Gap of a frustration-free condensate with 6 modes

N bosons with annihilators a, b, c, d, e, f have the Hamiltonian H/N, where H = B₁†B₁ + B₂†B₂ + B₃†B₃ + B₄†B₄ + B₅†B₅ + B₆†B₆ + B₇†B₇ + B₈†B₈ + B₉†B₉ + B₁₀†B₁₀ and
B₁ = 2ac − b²
B₂ = 4ad − bc
B₃ = 2ae − bd
B₄ = af − be
B₅ = 2bd − c²
B₆ = be − cd
B₇ = bf − 2ce
B₈ = ce − 2d²
B₉ = cf − 4de
B₁₀ = df − 2e²
Bound the least nonzero level Δ as N → ∞.

All bounds are rounded outwards (lower ones down, upper ones up). The percentage width comes from the printed bounds.

H is a sum of positive terms hᵢⱼ, one for each pair of particles. On monomials in the creation operators it acts by differentiation, and is an integer matrix. It conserves n(b) + 2n(c) + 3n(d) + 4n(e) + 5n(f). Two particles: H = [[4,−4], [−2,2]] on ac,b²; H = [[16,−4], [−4,1]] on ad,bc; H = [[4,−2,0], [−2,5,−4], [0,−2,2]] on ae,bd,c²; H = [[1,−1,0], [−1,2,−1], [0,−1,1]] on af,be,cd; H = [[1,−2,0], [−2,5,−4], [0,−2,8]] on bf,ce,d²; H = [[1,−4], [−4,16]] on cf,de; H = [[1,−4], [−2,8]] on df,e²; and H = 0 on any other pair. So a pair term has norm 17.

Upper bounds. A condensate φ on which every B vanishes has zero energy. Move one boson to an eigenvector of the weighted sum of ∇B∇Bᵀ/|φ|². That state is an eigenstate of H/N up to an error of order 1/√N, so each nonzero eigenvalue x is at least Δ. For example, by amplitudes a:b:c:d:e:f,
1:0:0:0:0:0 has [[0,0,0,0,0,0], [0,0,0,0,0,0], [0,0,4,0,0,0], [0,0,0,16,0,0], [0,0,0,0,4,0], [0,0,0,0,0,1]], x²(x − 1)(x − 4)²(x − 16) = 0, so Δ ≤ 1.
0:0:0:0:0:1 has [[1,0,0,0,0,0], [0,1,0,0,0,0], [0,0,1,0,0,0], [0,0,0,1,0,0], [0,0,0,0,0,0], [0,0,0,0,0,0]], x²(x − 1)⁴ = 0, so Δ ≤ 1.
16:16:8:2:1:1 has [[325,−581,384,480,48,16], [−581,1111,−964,−360,−48,0], [384,−964,1546,−1532,0,−24], [480,−360,−1532,5521,−676,−30], [48,−48,0,−676,1936,−584], [16,0,−24,−30,−584,580]]/582, so Δ ≤ 0.6657.
1:2:2:1:1:2 has [[40,−28,0,12,0,2], [−28,31,−17,0,−6,3], [0,−17,34,−34,0,0], [12,0,−34,76,−8,−6], [0,−6,0,−8,64,−22], [2,3,0,−6,−22,10]]/15, x²(16875x⁴ − 286875x³ + 1699650x² − 3991600x + 2772088) = 0, so Δ ≤ 1.171.

Lower bounds. H² sums products of pair terms that coincide (≥ 0), share one particle (T) or are disjoint (R ≥ 0). If T + tR ≥ κH for n particles and some fixed t, averaging over the n-subsets of N particles gives T + tR(n − 3)/(N − 3) ≥ κH(N − 2)/(n − 2). For large N the left side is at most H², so Δ ≥ κ/(n − 2). For n = 3, κ is the least generalized eigenvalue away from the zero mode. On the worst classes of connected states on which H acts:
a²f,abe,acd,b²d,bc²: H = [[2,−1,0,0,0], [−2,6,−1,−4,0], [0,−1,21,−4,−8], [0,−2,−2,12,−4], [0,0,−4,−4,4]], T = [[2,−5,0,4,0], [−10,21,−16,−32,16], [0,−16,184,−72,−48], [4,−16,−36,90,−20], [0,8,−24,−20,18]], 32κ⁴ − 564κ³ + 2689κ² − 2057κ − 3064 = 0, κ = −0.7156
abf,ace,ad²,b²e,bcd,c³: H = [[2,−2,0,−2,0,0], [−2,13,−4,−4,−2,0], [0,−2,40,0,−4,0], [−1,−2,0,6,−1,0], [0,−2,−8,−2,7,−12], [0,0,0,0,−2,6]], T = [[3,−14,0,−2,5,0], [−14,112,−144,−44,−2,0], [0,−72,1024,16,−116,48], [−1,−22,16,24,−6,12], [5,−2,−232,−12,55,−72], [0,0,16,4,−12,24]], 45κ⁵ − 1787κ⁴ + 18305κ³ − 56905κ² + 1800κ + 109872 = 0, κ = −1.157
acf,ade,b²f,bce,bd²,c²d: H = [[6,−4,−4,−1,0,0], [−4,36,0,−4,−4,0], [−2,0,4,−2,0,0], [−1,−4,−4,8,−4,−2], [0,−2,0,−2,18,−4], [0,0,0,−1,−4,4]], T = [[18,−96,−12,13,20,0], [−96,772,32,−96,−164,16], [−6,16,10,−10,0,4], [13,−96,−20,39,−28,−2], [10,−82,0,−14,210,−56], [0,8,4,−1,−56,18]], 220κ⁵ − 8114κ⁴ + 81527κ³ − 212783κ² + 14509κ + 179933 = 0, κ = −0.7749
af²,bef,cdf,ce²,d²e: H = [[2,−1,0,0,0], [−2,3,−1,−4,0], [0,−1,3,−4,−8], [0,−2,−2,18,−4], [0,0,−4,−4,40]], T = [[2,−2,0,4,0], [−4,9,5,−56,16], [0,5,22,−12,−192], [4,−28,−6,210,−164], [0,8,−96,−164,1032]], 17κ⁴ − 630κ³ + 4921κ² − 1721κ − 2827 = 0, κ = −0.5860
That proves nothing.
For n = 4, t = 1, κ is the least generalized eigenvalue away from the zero mode. On the worst classes of connected states on which H acts:
a³f,a²be,a²cd,ab²d,abc²,b³c: H = [[3,−1,0,0,0,0], [−3,10,−1,−4,0,0], [0,−1,41,−4,−8,0], [0,−4,−4,28,−4,−12], [0,0,−8,−4,12,−12], [0,0,0,−4,−4,9]], T + R = [[6,−10,0,4,0,0], [−30,74,−32,−112,16,48], [0,−32,1168,−216,−272,144], [12,−112,−216,522,−52,−192], [0,16,−272,−52,178,−132], [0,16,48,−64,−44,90]], 352κ⁵ − 21844κ⁴ + 445475κ³ − 3476836κ² + 8705660κ − 475712 = 0, κ = 0.05588
the 8 states connected to a²bf: κ = −0.9574
the 9 states connected to a²cf: κ = −1.317
the 11 states connected to a²df: κ = −0.8617
the 11 states connected to abf²: κ = −0.6624
the 11 states connected to acf²: κ = −0.3332
the 8 states connected to aef²: κ = −0.08692
af³,bef²,cdf²,ce²f,d²ef,de³: H = [[3,−1,0,0,0,0], [−3,4,−1,−4,0,0], [0,−1,5,−4,−8,0], [0,−4,−4,19,−4,−12], [0,0,−8,−4,42,−12], [0,0,0,−4,−4,72]], T + R = [[6,−4,0,4,0,0], [−12,20,10,−64,16,48], [0,10,52,−24,−224,144], [12,−64,−24,294,−112,−840], [0,16,−224,−112,1258,−1212], [0,16,48,−280,−404,4248]], 145κ⁵ − 14650κ⁴ + 413129κ³ − 3453688κ² + 4529072κ + 2111608 = 0, κ = −0.3620
That proves nothing.

Lower bounds on Δ as n grows. Knabe's version uses only the n-particle gap ε and the pair term's norm, and the other columns are κ/(n − 2):
n | largest matrix | gap ε of H ≥ | Knabe (ε − 17)/(n − 2) | t = 0 | t = 1 | t = 100 | seconds
3 | 6 | 1.556 | none | fails (≈ −1.2) | fails (≈ −1.2) | fails (≈ −1.2) | 0.05
4 | 12 | 2.088 | none | fails (≈ −0.66) | fails (≈ −0.66) | fails (≈ −0.63) | 0.07
5 | 20 | 2.658 | none | fails (≈ −0.40) | fails (≈ −0.38) | fails (≈ −0.32) | 0.09
7 | 49 | 3.812 | none | fails (≈ −0.10) | fails (≈ −0.065) | 0.00494 | 0.3
10 | 141 | 5.631 | none | 0.119 | 0.165 | 0.222 | 1

So 0.222 ≤ Δ ≤ 0.6657, a width of 67% of the upper bound. A worst state (uncertified) at n = 10, t = 100 has mean composition 29:45:17:1:1:7%, against 44:44:11:1:<1:<1% for the best condensate above.